Raising a lower bound with T1 and T2 operators, a few at a time: two Cl–O σ bonds and two lone pairs of dichlorine monoxide

Dichlorine monoxide (Cl₂O, SMILES ClOCl, with its heavy atoms numbered from the left). It lies in the yz plane. Bond lengths in Å: Cl1–O, O–Cl3 1.69. We keep 8 electrons in 6 localized RHF/cc-pVDZ orbitals, and freeze the other 34. Filled in the mean field: 1 = σ(Cl1–O), 2 = σ(O–Cl3), 3 = p(Cl1), 4 = px(Cl1). Empty: 5 = σ*(Cl1–O), 6 = σ*(O–Cl3).

Let a_p and b_p remove an up and a down electron from orbital p, and E_pq = a_p†a_q + b_p†b_q. Then H = Σ h_pq E_pq + ½ Σ (pq|rs) (E_pq E_rs − δ_qr E_ps) is defined by these rounded integrals, with h_pq = h_qp and (pq|rs) = (qp|rs) = (rs|pq). Any others are set to zero. That can drop small repulsion integrals, apart from their mean field, which we add to h. With that and the rounding, this H is only a model of the active space. Energies are in millihartree.
h11 = −4099, h22 = −3521, h33 = −3258, h44 = −3246, h55 = −3277, h66 = −2561, h12 = −187, h13 = −3, h15 = 56, h16 = −24, h23 = −83, h25 = 93, h26 = −523, h36 = 31, h56 = 64
(11|11) = 696, (11|22) = 481, (11|33) = 401, (11|44) = 400, (11|55) = 578, (11|66) = 419, (22|22) = 696, (22|33) = 251, (22|44) = 245, (22|55) = 419, (22|66) = 578, (33|33) = 536, (33|44) = 478, (33|55) = 417, (33|66) = 229, (44|44) = 540, (44|55) = 416, (44|66) = 223, (55|55) = 540, (55|66) = 373, (66|66) = 540
(12|12) = 27, (13|13) = 16, (14|14) = 16, (15|15) = 169, (16|16) = 17, (25|25) = 17, (26|26) = 169, (34|34) = 30, (35|35) = 22, (45|45) = 22, (56|56) = 16
(11|12) = 33, (11|15) = −99, (11|23) = 17, (11|25) = −21, (11|26) = 146, (22|12) = 33, (22|15) = −146, (22|16) = 21, (22|26) = 99, (22|36) = 20, (33|15) = 88, (33|25) = −17, (33|26) = 37, (33|36) = −26, (44|15) = 89, (44|25) = −17, (44|26) = 38, (44|36) = −22, (55|12) = 16, (55|15) = −54, (55|25) = −12, (55|26) = 125, (55|56) = 15, (66|12) = 16, (66|15) = −125, (66|16) = 12, (66|26) = 54, (66|36) = 21, (66|56) = 15
(12|15) = −18, (12|16) = 17, (12|25) = −17, (12|26) = 18, (12|56) = −14, (13|35) = 18, (14|45) = 17, (15|26) = −76, (15|36) = −14, (15|56) = −13, (16|25) = −12, (16|56) = −14, (25|56) = 14, (26|56) = 13

E₀ is the lowest energy of this finite-basis H for 8 electrons with total spin 0. ⟨H⟩ is linear in the moments γ_pq = ⟨E_pq⟩ and Γ(pq|rs) = ⟨E_pq E_rs⟩ − δ_qr γ_ps, the spin-free one- and two-electron reduced density matrices (RDMs). As H is real, we can take the state to be real, with γ_pq = γ_qp and Γ(pq|rs) = Γ(rs|pq) = Γ(qp|sr). Minimizing ⟨H⟩ over all values of the moments that meet a chosen set of necessary conditions is a semidefinite program, and gives a lower bound (the variational 2-RDM method, or bootstrap).

Our operators are the excitations E_pq, the triplet excitations M_pq = √6 b_p†a_q, the singlet pairs S_pq = b_q a_p + b_p a_q, the triplet pairs T_pq = √6 a_q a_p, the hole pairs S† and T†, and c_p = √2 a_p and c†. The square roots only clear fractions. Averaging a state over all directions of its spin leaves γ and Γ unchanged, so we always do so, for trial states too. Then γ and Γ determine the averages of our operators' products, through ⟨a_p†a_q⟩ = γ_pq/2, ⟨a_p†b_r†b_s a_q⟩ = [2Γ(pq|rs) + Γ(ps|rq)]/6 and ⟨a_p†a_r†a_s a_q⟩ = [Γ(pq|rs) − Γ(ps|rq)]/6, and the same with a and b exchanged.

The N-representability conditions that we impose are:
- Sum rules, two for the number of electrons and one for the total spin: Σ γ_pp = 8, Σ_r Γ(pq|rr) = 7γ_pq and Σ_r Γ(pr|rq) = −2γ_pq.
- The square O†O has ⟨O†O⟩ ≥ 0 for every real combination O of the operators in a chosen basis, so that their moment matrix ⟨A†B⟩ is positive semidefinite. It has a block for each type of operator, and the constant 1 counts as type E. Complete blocks give the P (S, T), Q (S†, T†) and G (E, M) conditions.

For a cubic operator O, the three-body terms cancel in the anticommutator {O†, O} = O†O + OO†, which we take as its square. So ⟨{O†, O}⟩ ≥ 0 is one more condition on the same moments (Erdahl). Cubic operators in the basis get blocks of their own, with entries ⟨{A†, B}⟩. The blocks Ec and Ma hold the products E_pq c_r (spin 1/2) and M_pq a_r (spin 3/2), and if complete they give the T2 condition. Sc and Ta hold S_pq c_r (spin 1/2) and T_pq a_r (spin 3/2), and give T1. Not all are independent, as S_pq c_r + S_qr c_p + S_rp c_q = 0. As in the T2′ condition, block Ec can also take linear operators L′ and L″, through ⟨(O + L′)†(O + L′) + (O + L″)(O + L″)†⟩ ≥ 0. We still write this as ⟨{O†, O}⟩, counting L′ and L″ among O's terms and marking them, as in c1′ and c1″.

This H is small enough to diagonalize, so we do that first. To make a trial state, we take the main kets of the exact lowest state, and optimize and round their amplitudes. This trial state, which we don't normalize, gives an upper bound. In its kets, pq creates the singlet pair a_p†b_q† + a_q†b_p†, and pp creates a_p†b_p†.
ψ = 1000|11 22 33 44⟩ − 119|11 33 44 66⟩ − 117|22 33 44 55⟩ − 26|11 22 44 55⟩ + 26|15 26 33 44⟩ − 25|11 22 33 55⟩ + 17|33 44 55 66⟩ − 13|12 33 44 56⟩ + 10|15 22 36 44⟩ − 9|11 33 44 55⟩ − 9|22 33 44 66⟩ − 8|11 26 33 44⟩ − 8|12 33 44 55⟩ − 8|12 33 44 66⟩ − 7|11 23 44 66⟩ + 6|11 22 36 44⟩ + 5|11 25 33 44⟩ − 5|16 22 33 44⟩ + 3|11 26 33 55⟩ + 3|11 26 44 55⟩ + 3|11 33 44 56⟩ + 3|11 33 55 66⟩ + 3|11 44 55 66⟩ + 3|15 22 33 44⟩ + 3|16 33 44 55⟩ + 3|22 33 44 56⟩ − 3|25 33 44 66⟩ + 2|11 22 44 56⟩ + 2|11 23 44 56⟩ + 2|15 33 44 66⟩ − 2|26 33 44 55⟩ + |22 36 44 55⟩
Its energy is U ≈ −16985.268, and its correlation energy, counted from its first ket, is 51. The orbitals hold 1.97, 1.97, 2.00, 2.00, 0.04 and 0.03 electrons, each rounded separately. By the gap we mean U minus the lower bound, and by a gain or loss a rise or fall of the lower bound. We also use E₀ to judge our progress and decide when to stop.

We start with every linear and quadratic operator in the basis. The bound is then −16987.057.

At each step we look for single operators or small groups that would rule out the current minimizer, and shortlist them, mainly by cheap estimates that use ψ. We try each candidate by solving again, and keep the one that raises the bound most per operator. Those that we show or work through are picked afterwards: the winner, and a sample that favours large gains and violations. Choices are made before rounding, and ties or very near ties are broken arbitrarily. Gains, losses and computed bounds follow from the rounded gaps, so a very small gain or loss shows as zero. Moments, matrix entries, weights and other diagnostics are each rounded from unrounded values, so they can disagree in the last digits, or show as zero when small. Numbers are computed in floating point unless they are called proved. Proved bounds are rounded outwards, and the windows between them come from the printed numbers, as do percentages. By the minimizer we mean the optimal moments, taken near their analytic centre if they aren't unique.

The dual solution is a certificate: it writes ⟨H⟩ as the bound plus nonnegative terms, such as weighted squares. A term's slack is its value in ψ, so the slacks add up to the gap and show where the bound, or ψ, falls short. In a tight certificate, an operator's square can therefore have a large weight only if the operator nearly annihilates ψ. A certificate's split into squares isn't unique, so squares that we quote in different places can come from different splits.

Step 1. The gap is 1.789. We try 14 candidates, and show 7.
Slack in each block or other part of the certificate, leaving out any that rounds to zero: E 1.07, M 0.16, S 0.07, S† 0.22, T† 0.27.
Gains from some candidates: E52c6 → 0.001; M12a6 and M65a6 → 0.067; M21a2, M51a5 and M52a6 → 0.217; M21a2 and M52a6 → 0.067; S22c6 and S25c1 → 0.072; S22c6, S25c1 and S56c2 → 0.102; S25c1 → 0.003.
A larger group can help where its members can't. So when progress is slow, we may also add many of a block's operators at once, and repeatedly drop those that the certificate needs least. Of the groups along the way that are small enough for one step (never over 14) and keep over 15% of the gain that the pruning starts with, we take the one that gains most per operator. Blocks that are hardly violated or lack fewer than four operators are left out. A dash means that the operators added gain too little to be worth pruning, or that pruning left no such group. In blocks Ec, Ma and Sc the pruning starts from only 64 of the missing operators.
block | lowest eigenvalue if complete | missing operators | gain from all | group left by pruning | its gain | per operator
Ec | −0.017 | 228 | 1.693 | E11c1, E16c1, E21c2, E51c5, E52c6, E61c6, E62c5, E65c2, c1′ | 0.477 | 0.053
Ma | −0.014 | 90 | 1.334 | M51a5, M52a6, M62a5 | 0.287 | 0.096
Sc | −0.016 | 90 | 1.121 | S25c6, S33c1, S44c1, S55c1 | 0.191 | 0.048
We keep M51a5, M52a6 and M62a5.

If a square averages to −v at the minimizer, forcing it up to zero should raise the bound by about kv²/2, where k is its stiffness. A new operator often gains more than that, since it allows other squares too. One extra solve gives the stiffness of every square: 1/k = gᵀ(∇²Φ)⁻¹g, where g is the gradient of that average with respect to the independent moments, and Φ = −μ Σ log det is the interior-point solver's barrier, summed over the blocks and scalar inequalities, at the central path's point with μ = gap/200.

Step 2. The gap is 1.502. We try 30 candidates, and show 14.
Terms with most slack, taking at most one from each block: the square of E15 − 0.73 E26 − 0.44 E22 + 1.29 + … with weight 293 has 0.33; the square of M51a5 + 0.78 M52a6 + 0.22 M62a5 with weight 58 has 0.13; the square of T26† + 0.98 T15† − 0.37 T35† + 0.25 T36† + … with weight 16 has 0.11.
(a) The minimizer has Γ(55|66) = 0.018 (0.006 in ψ) and Γ(12|56) = 0.0039 (0.0017 in ψ; coefficient −28 in ⟨H⟩, counting every term with this moment). For A = M61a6, B = M52a6 and C = M62a5,
⟨{A†, A}⟩ = 3γ66 − Γ(11|66) − 2Γ(16|61) − 3Γ(66|66) = 0.022
⟨{A†, B}⟩ = −2Γ(12|56) − Γ(16|52) = −0.0113, ⟨{B†, B}⟩ = 3γ55 − 2Γ(22|55) + Γ(22|66) − Γ(25|52) − Γ(26|62) − 2Γ(55|66) − Γ(56|65) = 0.002
⟨{A†, C}⟩ = Γ(12|65) − Γ(15|62) = 0.060, ⟨{B†, C}⟩ = −3Γ(56|56) = −0.010, ⟨{C†, C}⟩ = 3γ66 + Γ(22|55) − 2Γ(22|66) − Γ(25|52) − Γ(26|62) − 2Γ(55|66) − Γ(56|65) = 0.15
So O = A + 0.9B − 0.3C has ⟨{O†, O}⟩ = −0.014, against 0.0060 in ψ.
Adding M61a6 would give the enlarged matrix the lowest eigenvalue −0.0070, whose eigenvector's square has stiffness 1600, which suggests a gain of 0.039. It gains 0.029.
(b) The minimizer has γ25 = 0.021 (0.010 in ψ; coefficient 186 in ⟨H⟩) and Γ(55|66) = 0.018 (0.006 in ψ). For A = M52a6, B = M22a6 and C = M62a5,
⟨{A†, A}⟩ = 3γ55 − 2Γ(22|55) + Γ(22|66) − Γ(25|52) − Γ(26|62) − 2Γ(55|66) − Γ(56|65) = 0.0024
⟨{A†, B}⟩ = 3γ25 − 3Γ(22|25) − 2Γ(25|66) − Γ(26|65) = 0.0032, ⟨{B†, B}⟩ = 3γ22 − 3Γ(22|22) − Γ(22|66) − 2Γ(26|62) = 0.0033
⟨{A†, C}⟩ = −3Γ(56|56) = −0.010, ⟨{B†, C}⟩ = −3Γ(26|56) = 0.010, ⟨{C†, C}⟩ = 3γ66 + Γ(22|55) − 2Γ(22|66) − Γ(25|52) − Γ(26|62) − 2Γ(55|66) − Γ(56|65) = 0.15
So O = A − 0.9B + 0.1C has ⟨{O†, O}⟩ = −0.0030, against 0.0033 in ψ.
Adding M22a6 would give eigenvalue −0.0029 and stiffness 8600, so we expect 0.036. It gains 0.088.
(c) The minimizer has Γ(55|66) = 0.018 (0.006 in ψ) and Γ(16|52) = 0.0035 (0.0004 in ψ; coefficient −24 in ⟨H⟩). For A = M52a6 and B = M21a2,
⟨{A†, A}⟩ = 3γ55 − 2Γ(22|55) + Γ(22|66) − Γ(25|52) − Γ(26|62) − 2Γ(55|66) − Γ(56|65) = 0.002
⟨{A†, B}⟩ = Γ(12|56) + 2Γ(16|52) = 0.0109, ⟨{B†, B}⟩ = 3γ22 − Γ(11|22) − 2Γ(12|21) − 3Γ(22|22) = 0.011
So O = A − 0.7B has ⟨{O†, O}⟩ = −0.0079, against 0.0038 in ψ.
Adding M21a2 would give eigenvalue −0.0063 and stiffness 3700, so we expect 0.073. It gains 0.055.
Gains from other candidates: E12c6 and E56c6 → 0.027; M11a5 → 0.026; M12a3 → 0.024; M12a5 → 0.068; M12a6, M21a6 and M22a5 → 0.091; M31a2 → 0.031; M32a3 → 0.009; M51a2 → 0.074; M51a3 → 0.023; M52a3 → 0.037; S12c6 and S22c5 → 0.029.
We keep M22a6, which takes two electrons from σ(O–Cl3) and σ*(O–Cl3) and puts one into σ(O–Cl3).

Step 3. The gap is 1.414. We try 30 candidates, and show 6.
Gains from some candidates: M11a6 and M12a5 → 0.107; M21a2 → 0.062; M21a5 → 0.019; M31a5 → 0.017; M61a6 → 0.036; S12c6 and S22c5 → 0.032.
We again add many operators at once and prune them. In blocks Ec, Ma and Sc the pruning starts from only 64 of the missing operators.
block | lowest eigenvalue if complete | missing operators | gain from all | group left by pruning | its gain | per operator
Ec | −0.016 | 228 | 1.318 | E11c1, E21c2, E22c6, E51c5, E52c6, E61c6, E65c2, c1′ | 0.198 | 0.025
Ma | −0.017 | 86 | 0.959 | M11a5, M12a6, M15a6, M21a6 | 0.356 | 0.089
Sc | −0.018 | 90 | 0.769 | S11c5, S16c2, S25c1, S33c1, S33c5, S35c2, S44c1, S44c5, S55c1, S56c1 | 0.135 | 0.014
We keep M11a5, M12a6, M15a6 and M21a6.

Step 4. The gap is 1.058. We try 30 candidates, and show 11.
Terms with most slack: the square of E15 − 0.93 E26 − 0.32 E22 + 1.09 + … with weight 245 has 0.30; the square of M11a5 + 0.89 M51a5 + 0.83 M52a6 + 0.75 M12a6 + … with weight 51 has 0.08; the square of S11† + 0.47 S33† + 0.38 S12† − 0.37 S36† + … with weight 32 has 0.07.
(a) The minimizer has Γ(55|66) = 0.017 (0.006 in ψ) and Γ(16|52) = 0.0030 (0.0004 in ψ; coefficient −24 in ⟨H⟩). For A = M52a6 and B = M21a2,
⟨{A†, A}⟩ = 3γ55 − 2Γ(22|55) + Γ(22|66) − Γ(25|52) − Γ(26|62) − 2Γ(55|66) − Γ(56|65) = 0.002
⟨{A†, B}⟩ = Γ(12|56) + 2Γ(16|52) = 0.0099, ⟨{B†, B}⟩ = 3γ22 − Γ(11|22) − 2Γ(12|21) − 3Γ(22|22) = 0.010
So O = A − 0.7B has ⟨{O†, O}⟩ = −0.0070, against 0.0038 in ψ.
Adding M21a2 would give eigenvalue −0.0069 and stiffness 3400, so we expect 0.081. It gains 0.064.
(b) The minimizer has Γ(55|66) = 0.017 (0.006 in ψ) and Γ(12|56) = 0.0038 (0.0017 in ψ; coefficient −28 in ⟨H⟩). For A = M61a6, B = M52a6 and C = M62a5,
⟨{A†, A}⟩ = 3γ66 − Γ(11|66) − 2Γ(16|61) − 3Γ(66|66) = 0.022
⟨{A†, B}⟩ = −2Γ(12|56) − Γ(16|52) = −0.0107, ⟨{B†, B}⟩ = 3γ55 − 2Γ(22|55) + Γ(22|66) − Γ(25|52) − Γ(26|62) − 2Γ(55|66) − Γ(56|65) = 0.002
⟨{A†, C}⟩ = Γ(12|65) − Γ(15|62) = 0.059, ⟨{B†, C}⟩ = −3Γ(56|56) = −0.007, ⟨{C†, C}⟩ = 3γ66 + Γ(22|55) − 2Γ(22|66) − Γ(25|52) − Γ(26|62) − 2Γ(55|66) − Γ(56|65) = 0.15
So O = A + 0.9B − 0.3C has ⟨{O†, O}⟩ = −0.014, against 0.0060 in ψ.
Adding M61a6 would give eigenvalue −0.0077 and stiffness 1800, so we expect 0.053. It gains 0.056.
Gains from other candidates: E12c6 and E56c6 → 0.005; M12a3 → 0.009; M12a5 → 0.015; M22a5 → 0.039; M33a6 → 0.004; M44a6 → 0.004; M52a5 → 0.006; M65a6 → 0.058; S15c6, S55c2 and S66c2 → 0.034.
We keep M21a2, which takes two electrons from σ(Cl1–O) and σ(O–Cl3) and puts one into σ(O–Cl3).

Step 5. The gap is 0.994. We try 31 candidates, and show 6.
Gains from some candidates: E44c6 and E46c4 → 0.001; M11a6 → 0.033; M11a6 and M12a5 → 0.045; M12a5 → 0.027; M22a5 → 0.007; M32a6 → 0.007.
We again add many operators at once and prune them. In blocks Ec, Ma and Sc the pruning starts from only 64 of the missing operators.
block | lowest eigenvalue if complete | missing operators | gain from all | group left by pruning | its gain | per operator
Ec | −0.010 | 228 | 0.898 | E11c1, E15c6, E21c2, E22c2, E26c6, E33c2, E44c2, E51c5, E55c1, E56c1, E65c2, E66c2, c1′, c2′ | 0.032 | 0.0023
Ma | −0.0088 | 81 | 0.539 | M11a6, M12a5, M61a2, M62a3 | 0.085 | 0.021
Sc | −0.0091 | 90 | 0.358 | – | – | –
We keep M11a6, which takes two electrons from σ(Cl1–O) and σ*(O–Cl3) and puts one into σ(Cl1–O).

Step 6. The gap is 0.961. We try 48 candidates, and show 7.
Slack by part: E 0.56, M 0.06, S 0.05, S† 0.09, T† 0.09, Ma 0.11.
(a) The minimizer has Γ(12|65) = 0.028 (0.023 in ψ; coefficient −28 in ⟨H⟩). For A = M11a6, B = M22a6 and C = M12a5,
⟨{A†, A}⟩ = 3γ11 − 3Γ(11|11) − Γ(11|66) − 2Γ(16|61) = 0.0220
⟨{A†, B}⟩ = −Γ(11|22) − 2Γ(12|21) = −0.0077, ⟨{B†, B}⟩ = 3γ22 − 3Γ(22|22) − Γ(22|66) − 2Γ(26|62) = 0.0046
⟨{A†, C}⟩ = Γ(12|65) − Γ(15|62) = 0.0587, ⟨{B†, C}⟩ = −2Γ(12|65) − Γ(15|62) = −0.0243, ⟨{C†, C}⟩ = 3γ11 − 2Γ(11|22) − 2Γ(11|55) − Γ(12|21) − Γ(15|51) + Γ(22|55) − Γ(25|52) = 0.155
So O = A − 0.8B − 0.5C has ⟨{O†, O}⟩ = −0.0021, against 0.0060 in ψ.
Adding M12a5 would give eigenvalue −0.0021 and stiffness 4200, so we expect 0.009. It gains 0.012.
(b) The minimizer has Γ(12|65) = 0.028 (0.023 in ψ; coefficient −28 in ⟨H⟩) and Γ(11|55) = 0.0130 (0.0110 in ψ). For A = M11a5, B = M22a6, C = M21a6 and D = M51a2,
⟨{A†, A}⟩ = 3γ11 − 3Γ(11|11) − Γ(11|55) − 2Γ(15|51) = 0.00392
⟨{A†, B}⟩ = 0, ⟨{B†, B}⟩ = 3γ22 − 3Γ(22|22) − Γ(22|66) − 2Γ(26|62) = 0.0046
⟨{A†, C}⟩ = −2Γ(12|65) − Γ(15|62) = −0.02430, ⟨{B†, C}⟩ = −3Γ(12|22) + Γ(12|66) − Γ(16|62) = −0.0001, ⟨{C†, C}⟩ = 3γ22 − 2Γ(11|22) + Γ(11|66) − Γ(12|21) − Γ(16|61) − 2Γ(22|66) − Γ(26|62) = 0.1622
⟨{A†, D}⟩ = −3Γ(15|25) = −0.0403, ⟨{B†, D}⟩ = Γ(15|26) + 2Γ(16|25) = 0.104, ⟨{C†, D}⟩ = −3Γ(25|26) = −0.007, ⟨{D†, D}⟩ = 3γ55 + Γ(11|22) − 2Γ(11|55) − Γ(12|21) − Γ(15|51) − 2Γ(22|55) − Γ(25|52) = 5.80
So O = A − 0.3B + 0.15C + 0.01D has ⟨{O†, O}⟩ = −0.00017, against 0.00075 in ψ.
Adding M51a2 would give eigenvalue −0.00058 and stiffness 63000, so we expect 0.011. It gains 0.019.
Gains from other candidates: E44c6 and E46c4 → 0.001; M22a5 → 0.009; M51a6 → 0.005; S12c6 and S22c5 → 0.000; S22c5, S26c1 and S66c2 → 0.001.
We keep M51a2, which takes two electrons from σ(Cl1–O) and σ(O–Cl3) and puts one into σ*(Cl1–O).

Step 7. The gap is 0.942. We try 41 candidates, and show 7.
(a) The minimizer has Γ(12|65) = 0.027 (0.023 in ψ; coefficient −28 in ⟨H⟩). For A = M11a6, B = M22a6 and C = M12a5,
⟨{A†, A}⟩ = 3γ11 − 3Γ(11|11) − Γ(11|66) − 2Γ(16|61) = 0.0221
⟨{A†, B}⟩ = −Γ(11|22) − 2Γ(12|21) = −0.0075, ⟨{B†, B}⟩ = 3γ22 − 3Γ(22|22) − Γ(22|66) − 2Γ(26|62) = 0.0044
⟨{A†, C}⟩ = Γ(12|65) − Γ(15|62) = 0.0585, ⟨{B†, C}⟩ = −2Γ(12|65) − Γ(15|62) = −0.0240, ⟨{C†, C}⟩ = 3γ11 − 2Γ(11|22) − 2Γ(11|55) − Γ(12|21) − Γ(15|51) + Γ(22|55) − Γ(25|52) = 0.1554
So O = A − 0.8B − 0.5C has ⟨{O†, O}⟩ = −0.0019, against 0.0060 in ψ.
Adding M12a5 would give eigenvalue −0.0022 and stiffness 4400, so we expect 0.011. It gains 0.019.
(b) The minimizer has Γ(55|66) = 0.014 (0.006 in ψ) and Γ(25|65) = −0.0010 (0.0001 in ψ; coefficient 28 in ⟨H⟩). For A = M22a5, B = M52a6, C = M21a6 and D = M21a2,
⟨{A†, A}⟩ = 3γ22 − 3Γ(22|22) − Γ(22|55) − 2Γ(25|52) = 0.0215
⟨{A†, B}⟩ = −3Γ(25|65) = 0.0030, ⟨{B†, B}⟩ = 3γ55 − 2Γ(22|55) + Γ(22|66) − Γ(25|52) − Γ(26|62) − 2Γ(55|66) − Γ(56|65) = 0.0024
⟨{A†, C}⟩ = Γ(12|65) − Γ(15|62) = 0.0585, ⟨{B†, C}⟩ = −3Γ(12|52) = 0.0016, ⟨{C†, C}⟩ = 3γ22 − 2Γ(11|22) + Γ(11|66) − Γ(12|21) − Γ(16|61) − 2Γ(22|66) − Γ(26|62) = 0.162
⟨{A†, D}⟩ = 2Γ(12|25) + Γ(15|22) = 0.0003, ⟨{B†, D}⟩ = Γ(12|56) + 2Γ(16|52) = 0.0031, ⟨{C†, D}⟩ = Γ(11|26) − Γ(12|61) − 3Γ(22|26) = 0.0032, ⟨{D†, D}⟩ = 3γ22 − Γ(11|22) − 2Γ(12|21) − 3Γ(22|22) = 0.009
So O = A − 0.8B − 0.4C + 0.3D has ⟨{O†, O}⟩ = −0.0029, against 0.0040 in ψ.
Adding M22a5 would give eigenvalue −0.0024 and stiffness 4000, so we expect 0.012. It gains 0.020.
Gains from other candidates: E44c6 and E46c4 → 0.000; M23a6 → 0.007; M31a3 → 0.003; S12c6, S22c5 and S36c2 → 0.000; S15c6, S16c2 and S66c2 → 0.000.
We keep M22a5, which takes two electrons from σ(O–Cl3) and σ*(Cl1–O) and puts one into σ(O–Cl3). The new certificate has M22a5 in the square of M11a5 − 0.66 M22a5 + 0.41 M52a6 + 0.38 M21a6 + …, with weight 13, and its cross terms with M22a5 supply −6.3 of the coefficient −28 of Γ(12|65) in ⟨H⟩.

Step 8. The gap is 0.922. We try 39 candidates, and show 11.
(a) The minimizer has Γ(46|64) = −0.0348 (−0.0339 in ψ; coefficient 0 in ⟨H⟩). For A = E46c4 and B = E44c6,
⟨{A†, A}⟩ = 2γ44 − Γ(44|44) + Γ(44|66) + 2Γ(46|64) = 1.99819
⟨{A†, B}⟩ = −γ44 − Γ(44|44) = −3.99690, ⟨{B†, B}⟩ = 2γ44 + 2Γ(44|44) = 7.9938
So O = A + 0.5B has ⟨{O†, O}⟩ = −0.00026, against 0 in ψ.
Adding E44c6 and E46c4 would give eigenvalue −0.00021 and stiffness 9400, so we expect less than 0.001. They gain 0.000.
(b) The minimizer has Γ(55|66) = 0.013 (0.006 in ψ). For A = M21a2, B = M52a6, C = M62a5 and D = M12a3,
⟨{A†, A}⟩ = 3γ22 − Γ(11|22) − 2Γ(12|21) − 3Γ(22|22) = 0.00842
⟨{A†, B}⟩ = Γ(12|56) + 2Γ(16|52) = 0.00278, ⟨{B†, B}⟩ = 3γ55 − 2Γ(22|55) + Γ(22|66) − Γ(25|52) − Γ(26|62) − 2Γ(55|66) − Γ(56|65) = 0.00241
⟨{A†, C}⟩ = Γ(12|65) + 2Γ(15|62) = −0.03452, ⟨{B†, C}⟩ = −3Γ(56|56) = −0.00928, ⟨{C†, C}⟩ = 3γ66 + Γ(22|55) − 2Γ(22|66) − Γ(25|52) − Γ(26|62) − 2Γ(55|66) − Γ(56|65) = 0.1603
⟨{A†, D}⟩ = 3Γ(12|13) = −0.00384, ⟨{B†, D}⟩ = −Γ(13|65) − 2Γ(15|63) = 0.0074, ⟨{C†, D}⟩ = −Γ(13|56) − 2Γ(16|53) = −0.0024, ⟨{D†, D}⟩ = 3γ11 − 2Γ(11|22) − 2Γ(11|33) − Γ(12|21) − Γ(13|31) + Γ(22|33) − Γ(23|32) = 0.087
So O = A − 0.8B + 0.17C + 0.1D has ⟨{O†, O}⟩ = −0.00023, against 0.0030 in ψ.
Adding M12a3 would give eigenvalue −0.00081 and stiffness 34000, so we expect 0.011. It gains 0.019.
Gains from other candidates: M11a2, M32a6 and M51a6 → 0.039; M12a5 → 0.014; M21a3 → 0.013; M21a5 → 0.005; M23a6 → 0.010; M32a5 → 0.015; M44a6 → 0.001; M61a2 → 0.016; M62a3 → 0.010.
We keep M12a3, which takes two electrons from σ(O–Cl3) and p(Cl1) and puts one into σ(Cl1–O). Since M12a3 puts an electron into the nearly full σ(Cl1–O), and its adjoint puts an electron into the nearly full p(Cl1), both nearly annihilate ψ, and its square averages to only 0.085 there. The new certificate has M12a3 in the square of M52a6 − 0.69 M21a2 + 0.64 M51a5 − 0.09 M12a3 + …, with weight 23.

Step 9. The gap is 0.903. We try 39 candidates, and show 6.
add | lowest eigenvector of the enlarged matrix | eigenvalue −v | eigenvector's square in ψ | k | kv²/2 | gain
E44c6, E46c4 | 0.9 E46c4 + 0.4 E44c6 | −0.00033 | <0.000001 | 9400 | 0.001 | 0.001
M12a5 | 0.7 M11a5 − 0.5 M11a6 − 0.4 M12a6 + 0.3 M12a5 + … | −0.0013 | 0.00095 | 8200 | 0.007 | 0.014
M21a3 | 0.8 M21a2 + 0.4 M51a5 + 0.2 M62a5 − 0.09 M21a3 + … | −0.00072 | 0.0010 | 43000 | 0.011 | 0.015
M32a6 | 0.6 M22a5 − 0.5 M32a6 − 0.4 M11a5 − 0.3 M21a6 + … | −0.0012 | 0.0012 | 6600 | 0.005 | 0.013
M53a6 | 0.8 M52a6 − 0.5 M21a2 − 0.2 M22a6 − 0.1 M53a6 + … | −0.00066 | 0.0011 | 56000 | 0.012 | 0.023
M62a6 | 0.6 M12a6 + 0.4 M11a5 + 0.4 M22a5 − 0.3 M62a6 + … | −0.00043 | 0.00072 | 19000 | 0.002 | 0.008
We keep M53a6, which takes two electrons from p(Cl1) and σ*(O–Cl3) and puts one into σ*(Cl1–O). Since M53a6 takes an electron from the nearly empty σ*(O–Cl3), and its adjoint puts an electron into the nearly full p(Cl1), both nearly annihilate ψ, and its square averages to only 0.092 there. The new certificate has M53a6 in the square of M52a6 − 0.6 M21a2 + 0.58 M51a5 − 0.09 M53a6 + …, with weight 36.

Step 10. The gap is 0.880. We try 39 candidates, and show 8.
add | eigenvector | −v | in ψ | k | kv²/2 | gain
E44c6, E46c4 | 0.9 E46c4 + 0.4 E44c6 | −0.00015 | <0.000001 | 9000 | <0.001 | 0.000
M12a5 | 0.7 M11a5 − 0.5 M11a6 − 0.4 M12a6 + 0.3 M12a5 + … | −0.0011 | 0.00086 | 9400 | 0.006 | 0.012
M21a3 | 0.8 M21a2 + 0.4 M51a5 + 0.2 M62a5 − 0.09 M21a3 + … | −0.00065 | 0.00094 | 50000 | 0.011 | 0.014
M31a2 | 0.6 M51a5 + 0.5 M12a6 − 0.3 M31a2 + 0.3 M21a2 + … | −0.00059 | 0.0014 | 24000 | 0.004 | 0.012
M32a6 | 0.5 M32a6 − 0.5 M22a5 + 0.4 M21a2 + 0.3 M11a5 + … | −0.0011 | 0.0013 | 6500 | 0.004 | 0.011
M32a6, M51a6, M52a5 | 0.5 M52a5 − 0.5 M32a6 − 0.4 M51a5 + 0.4 M22a5 + … | −0.0022 | 0.0012 | 4200 | 0.010 | 0.039
M35a6 | 0.7 M52a6 − 0.7 M21a2 − 0.1 M51a5 + 0.006 M35a6 + … | −0.00017 | 0.0011 | 81000 | 0.001 | 0.004
M61a2 | 0.6 M21a2 + 0.5 M22a6 + 0.3 M12a6 − 0.017 M61a2 + … | −0.00068 | 0.00068 | 43000 | 0.010 | 0.020
We keep M61a2, which takes two electrons from σ(Cl1–O) and σ(O–Cl3) and puts one into σ*(O–Cl3).

Step 11. The gap is 0.860. We try 38 candidates, and show 11.
(a) The minimizer has Γ(25|52) = −0.0330 (−0.0337 in ψ; coefficient 17 in ⟨H⟩). For A = M21a2, B = M51a5, C = M62a5 and D = M21a3,
⟨{A†, A}⟩ = 3γ22 − Γ(11|22) − 2Γ(12|21) − 3Γ(22|22) = 0.00874
⟨{A†, B}⟩ = −Γ(22|55) − 2Γ(25|52) = 0.00459, ⟨{B†, B}⟩ = 3γ55 − Γ(11|55) − 2Γ(15|51) − 3Γ(55|55) = 0.00383
⟨{A†, C}⟩ = Γ(12|65) + 2Γ(15|62) = −0.03478, ⟨{B†, C}⟩ = −2Γ(12|65) − Γ(15|62) = −0.02282, ⟨{C†, C}⟩ = 3γ66 + Γ(22|55) − 2Γ(22|66) − Γ(25|52) − Γ(26|62) − 2Γ(55|66) − Γ(56|65) = 0.1598
⟨{A†, D}⟩ = Γ(11|23) − Γ(12|31) − 3Γ(22|23) = 0.00862, ⟨{B†, D}⟩ = −Γ(23|55) − 2Γ(25|53) = 0.0021, ⟨{C†, D}⟩ = 0, ⟨{D†, D}⟩ = 3γ22 − 2Γ(11|22) + Γ(11|33) − Γ(12|21) − Γ(13|31) − 2Γ(22|33) − Γ(23|32) = 0.086
So O = A + 0.8B + 0.34C − 0.1D has ⟨{O†, O}⟩ = −0.00026, against 0.0020 in ψ.
Adding M21a3 would give eigenvalue −0.00070 and stiffness 55000, so we expect 0.013. It gains 0.018.
(b) The minimizer has Γ(46|64) = −0.0348 (−0.0339 in ψ; coefficient 0 in ⟨H⟩). For A = E46c4 and B = E44c6,
⟨{A†, A}⟩ = 2γ44 − Γ(44|44) + Γ(44|66) + 2Γ(46|64) = 1.99831
⟨{A†, B}⟩ = −γ44 − Γ(44|44) = −3.99689, ⟨{B†, B}⟩ = 2γ44 + 2Γ(44|44) = 7.99377
So O = A + 0.5B has ⟨{O†, O}⟩ = −0.00014, against 0 in ψ.
Adding E44c6 and E46c4 would give eigenvalue −0.00010 and stiffness 9100, so we expect less than 0.001. They gain 0.000.
Gains from other candidates: M12a5 → 0.013; M12a5, M32a6 and M61a6 → 0.027; M13a6 → 0.013; M31a2 → 0.015; M31a5 → 0.002; M32a5 → 0.015; M32a6 → 0.013; M61a5 → 0.007; M62a3 → 0.006.
We keep M21a3, which takes two electrons from σ(Cl1–O) and p(Cl1) and puts one into σ(O–Cl3). The new certificate has M21a3 in the square of M21a2 − 0.35 M52a6 + 0.3 M12a6 − 0.1 M21a3 + …, with weight 29.

Step 12. The gap is 0.842. We try 44 candidates, and show 8.
add | eigenvector | −v | in ψ | k | kv²/2 | gain
E44c6, E46c4 | 0.9 E46c4 + 0.4 E44c6 | −0.00030 | <0.000001 | 9600 | <0.001 | 0.001
M11a2, M32a6, M51a6 | 0.6 M11a2 − 0.5 M32a6 − 0.4 M51a5 − 0.3 M11a5 + … | −0.0023 | 0.0013 | 5800 | 0.015 | 0.054
M12a5 | 0.6 M11a5 − 0.6 M11a6 − 0.3 M12a6 + 0.3 M12a5 + … | −0.0013 | 0.00090 | 8400 | 0.007 | 0.013
M32a5 | 0.6 M22a5 + 0.5 M22a6 − 0.4 M11a5 − 0.1 M32a5 + … | −0.00071 | 0.00065 | 27000 | 0.007 | 0.021
M32a6 | 0.6 M32a6 − 0.5 M22a5 + 0.4 M11a5 + 0.3 M21a2 + … | −0.0010 | 0.0012 | 7100 | 0.004 | 0.012
M33a6 | 0.6 M22a6 − 0.4 M51a5 + 0.4 M33a6 − 0.4 M11a5 + … | −0.00027 | 0.00046 | 34000 | 0.001 | 0.004
M51a6 | 0.6 M52a6 − 0.5 M21a2 − 0.4 M51a5 − 0.08 M51a6 + … | −0.00033 | 0.00056 | 63000 | 0.003 | 0.009
M55a6 | 0.6 M55a6 + 0.4 M51a5 − 0.4 M22a6 + 0.3 M11a6 + … | −0.00073 | 0.00062 | 25000 | 0.007 | 0.015
We keep M32a5, which takes two electrons from σ(O–Cl3) and σ*(Cl1–O) and puts one into p(Cl1).

Step 13. The gap is 0.821. We try 39 candidates, and show 6.
add | eigenvector | −v | in ψ | k | kv²/2 | gain
E44c6, E46c4 | 0.9 E46c4 + 0.4 E44c6 | −0.00023 | <0.000001 | 9300 | <0.001 | 0.001
M11a2, M32a6, M51a6 | 0.6 M11a2 − 0.4 M32a6 − 0.4 M51a5 + 0.2 M22a5 + … | −0.0024 | 0.0012 | 5700 | 0.016 | 0.056
M11a2, M51a6 | 0.7 M11a2 − 0.4 M51a5 + 0.4 M21a2 − 0.3 M12a6 + … | −0.0016 | 0.00086 | 12000 | 0.015 | 0.031
M12a5 | 0.6 M11a5 − 0.6 M11a6 − 0.3 M12a6 + 0.3 M12a5 + … | −0.0012 | 0.00085 | 9100 | 0.007 | 0.012
M31a2, M61a6 | 0.5 M12a6 − 0.5 M31a2 − 0.4 M61a6 + 0.3 M21a2 + … | −0.0013 | 0.0019 | 10000 | 0.008 | 0.019
M62a6 | 0.6 M11a5 + 0.4 M12a6 − 0.4 M62a6 − 0.4 M52a6 + … | −0.00044 | 0.00090 | 24000 | 0.002 | 0.009
We keep M11a2, M32a6 and M51a6.

In tables, O combines the new operators, and perhaps some already in the basis, so that its square has a negative average at the minimizer.

Step 14, showing only what we keep:
step | gap | add | O | ⟨{O†, O}⟩ | in ψ | gain
14 | 0.765 | M31a2, M61a5, M61a6 | M51a5 − 0.9 M61a5 − 0.7 M61a6 − 0.4 M31a2 + 0.4 M62a5 | −0.0044 | 0.011 | 0.047

Step 15. The gap is 0.718. We try 31 candidates, and show 6.
Terms with most slack: the square of E15 − 0.61 E26 − 0.28 E22 + 0.92 + … with weight 317 has 0.29.
Gains from some candidates: E44c6 and E46c4 → 0.003; M21a5 → 0.006; M35a6 → 0.024; M41a4 → 0.006; M52a5, M55a6 and M62a6 → 0.032; M65a6 → 0.007.
We again add many operators at once and prune them. In blocks Ec, Ma and Sc the pruning starts from only 64 of the missing operators.
block | lowest eigenvalue if complete | missing operators | gain from all | group left by pruning | its gain | per operator
Ec | −0.0057 | 228 | 0.622 | – | – | –
Ma | −0.0040 | 67 | 0.263 | M52a5, M55a6, M61a3, M65a6 | 0.104 | 0.026
Sc | −0.0034 | 90 | 0.149 | S16c2, S22c1, S22c3, S22c6, S26c1, S36c2, S55c6, S56c1, S66c2, S66c3 | 0.033 | 0.0033
We keep M52a5, M55a6, M61a3 and M65a6.

At step 6 we also tried adding many operators at once and pruning them, but got no better small group. With 27 operators added, the bound is −16985.882 and the gap is 0.614. We stop here to keep the program small.

To judge what completing one block would gain, we can add up kv²/2 over the negative eigenvectors that it would have at the last minimizer:
block | lowest eigenvalue | Σ kv²/2 | gain
Ec | −0.0035 | 0.48 | 0.518
Ma | −0.0024 | 0.076 | 0.159
Sc | −0.0028 | 0.050 | 0.087
Ta | 0.0001 | 0 | 0.000
Completing every cubic block would leave a gap of 0.093.

To see which of the first 14 choices still matter, we take each out of the final basis in turn:
operators | gain when added | loss if removed now
M51a5, M52a6, M62a5 | 0.287 | 0.308
M22a6 | 0.088 | 0.007
M11a5, M12a6, M15a6, M21a6 | 0.356 | 0.339
M21a2 | 0.064 | 0.128
M11a6 | 0.033 | 0.019
M51a2 | 0.019 | 0.063
M22a5 | 0.020 | 0.058
M12a3 | 0.019 | 0.060
M53a6 | 0.023 | 0.034
M61a2 | 0.020 | 0.103
M21a3 | 0.018 | 0.063
M32a5 | 0.021 | 0.030
M11a2, M32a6, M51a6 | 0.056 | 0.111
M31a2, M61a5, M61a6 | 0.047 | 0.074

Call an orbital full if it holds over 1.5 electrons in ψ, empty if under 0.5, and otherwise half-full. This is what the bound loses when a whole class of operators is taken out of the basis, leaving aside the constant and any linear operators:
block | takes electrons from | puts them into | operators | loss
Ma | full, full | full | 5 | 0.216
Ma | empty, full | full | 8 | 0.406
Ma | empty, empty | full | 1 | 0.054
Ma | full, full | empty | 3 | 0.178
Ma | empty, full | empty | 8 | 0.400
Ma | empty, empty | empty | 2 | 0.075

The sum-of-squares certificate for the conditions that we chose, rounded to rational numbers and verified in exact arithmetic, proves E₀ ≥ −16985.882. These are some of its main squares:
weight | operator | slack
359 | E15 − 0.41 E26 − 0.32 E22 + 0.91 + … | 0.28
168 | S22† + 0.31 S12† + 0.12 S66† + 0.12 S11† + … | 0.01
67 | M52a6 + 0.5 M12a6 − 0.45 M21a2 + 0.18 M51a5 + … | 0.01
53 | M21a2 − 0.66 M65a6 − 0.5 M22a5 + 0.39 M11a2 + … | 0.06
51 | M11a5 + 0.7 M51a5 − 0.34 M11a2 − 0.3 M22a5 + … | 0.03
18 | M55a6 + 0.71 M11a6 + 0.66 M52a5 − 0.54 M11a2 + … | 0.02
To see why S22† and S66† go together, note that S22†|11 33 44 66⟩ = S66†|11 22 33 44⟩. These kets have amplitudes −119 and 1000 in ψ, so they cancel in S22† + 0.12 S66†. Its square averages to 0.00055 in ψ, against 0.056 for S22† alone.

With the trial state, we have proved −16985.882 ≤ E₀ ≤ −16985.268, a window of 0.614, or 1.2% of ψ's correlation energy. Our earlier diagonalization gave E₀ ≈ −16985.309, so the lower bound is off by 0.573 and the upper by 0.041.